Spin-polarized electrons in the n = 0 Landau level at ν = 1/5 with Coulomb repulsion: bounds in the thermodynamic limit

Spin-polarized electrons are restricted to the n = 0 Landau level of the infinite plane, at filling ν = 1/5. In units of the magnetic length ℓ and e²/ℓ, the potential's Fourier transform is 2πf(q)/q with f = 1, the level's form factor is F(q) exp(−q²/4) with F = 1, and a uniform background cancels the q = 0 term. Bound e, the least energy per particle of a translation-invariant state.

Bounds are rounded outwards (lower ones down, upper ones up). Gaps come from the printed numbers.

A full level has the exchange energy −X, with X = ½∫ f F² exp(−q²/2) dq ≈ 0.62666 (rounded up), and uniform Hartree–Fock has e₀ = −νX ≈ −0.1253. Fourier components b_G of the local filling add Σ b_G² U(G)/(2ν), where U is the direct minus the exchange potential. These periodic states (the crystals are triangular), averaged over translations, bound e from above. Each shows its first shells with |b_G| > 0.002, with U at the unrounded G, and r collects the other shells and the rounding.
Stripes of wave number 1.25, G ≈ 1.25, 2.50, 3.75: e₀ + (5/2)·[2·0.187²·(−0.514) + 2·0.151²·(−0.432) + 2·0.101²·(−0.278) + r] ≤ −0.283, with r ≈ −0.002.
Electron crystal, G ≈ 1.20, 2.09, 2.41: e₀ + (5/2)·[6·0.139²·(−0.499) + 6·0.067²·(−0.502) + 6·0.047²·(−0.447) + r] ≤ −0.3219, with r ≈ −0.00138.
Two-electron bubbles, G ≈ 0.85, 1.48, 1.70: e₀ + (5/2)·[6·0.137²·(−0.237) + 6·0.053²·(−0.554) + 6·0.027²·(−0.552) + r] ≤ −0.244, with r ≈ −0.0093.
Three-electron bubbles, G ≈ 0.70, 1.20, 1.39: e₀ + (5/2)·[6·0.136²·0.014 + 6·0.050²·(−0.499) + 6·0.023²·(−0.545) + r] ≤ −0.173, with r ≈ −0.0116.

The pair projector on relative angular momentum m has the Fourier transform 4π L_m(q²) exp(−q²/2), with Laguerre's L_m. A positive-definite interaction costs at least its Hartree energy less its self-energy, which for that projector is ν − (−1)^m per particle. Pairs with even m don't occur, so their energies can be changed freely, and the others can be lowered. So add any pair energies w_m with w_m ≤ 0 for odd m and P(q) = f F² + 2q Σ w_m L_m(q²) ≥ 0 for q ≥ 0. Then e ≥ −X − (4/5) Σ_even w_m + (6/5) Σ_odd w_m.
With w₀, …, w₂ = −0.411, −0.0632, 0, Σ w_m L_m(x) = −0.4742 + 0.0632 x, at x = q². An exact root count shows P ≥ 0, with a local minimum of 8.8×10⁻⁵ at q ≈ 1.58. So e ≥ −0.62666 + (−4/5)·(−0.411) + (6/5)·(−0.0632) ≥ −0.3737.
With w₀, …, w₆ = −0.527, −0.127, −0.047, −0.019, −0.006, −0.002, 0, Σ w_m L_m(x) = −0.728 + 0.312 x − 0.16 x²/2! + 0.063 x³/3! − 0.016 x⁴/4! + 0.002 x⁵/5!, at x = q². An exact root count shows P ≥ 0, with local minima of 0.0010 at q ≈ 1.24 and 0.0079 at q ≈ 2.41. So e ≥ −0.62666 + (−4/5)·(−0.58) + (6/5)·(−0.148) ≥ −0.3403.

The table gives the best such bound, with w_m to six places, as more m are used, so its rows are separate certificates that can beat the more coarsely rounded working above. It also describes the dual optimum (uncertified): the rings where P = 0, which carry all its structure factor, and its pairs per particle in each channel, which would be 2/5 without correlations.
m ≤ | e ≥ | gap | first rings, q | pairs, m = 1, 3, … | time
0 | −0.6267 | 155% | – | – | 0.1 s
2 | −0.3737 | 26% | 1.58 | 0 | 0.2 s
4 | −0.3451 | 12% | 1.32, 2.75 | 0, 0 | 0.3 s
6 | −0.3384 | 8.4% | 1.24, 2.38, 3.71 | 0, 0, 0 | 0.3 s
8 | −0.3373 | 7.8% | 1.22, 2.27, 3.38 | 0, 0, 0, 6×10⁻⁵ | 0.2 s
12 | −0.3373 | 7.8% | 1.22, 2.26, 3.37 | 0, 0, 0, 0.05 | 0.3 s
20 | −0.3370 | 7.7% | 1.21, 2.17, 2.67 | 0, 0, 0, 0.42 | 0.5 s
32 | −0.3369 | 7.6% | 1.20, 2.05, 2.41 | 0, 0, 0, 0.48 | 1 s
So −0.3369 ≤ e ≤ −0.3219, with the lower bound from the row m ≤ 32, whose own certificate isn't printed. Gaps are shares of e₀ − (−0.3219) = 0.1966, and include the trial state's error.

Other fillings, with m ≤ 20:
ν | e ≥ | e ≤ | best state tried
1/6 | −0.3097 | −0.2985 | electron crystal
1/4 | −0.3728 | −0.3511 | electron crystal
1/3 | −0.4228 | −0.3884 | electron crystal
2/5 | −0.4559 | −0.4121 | electron crystal
1/2 | −0.4974 | −0.4433 | electron crystal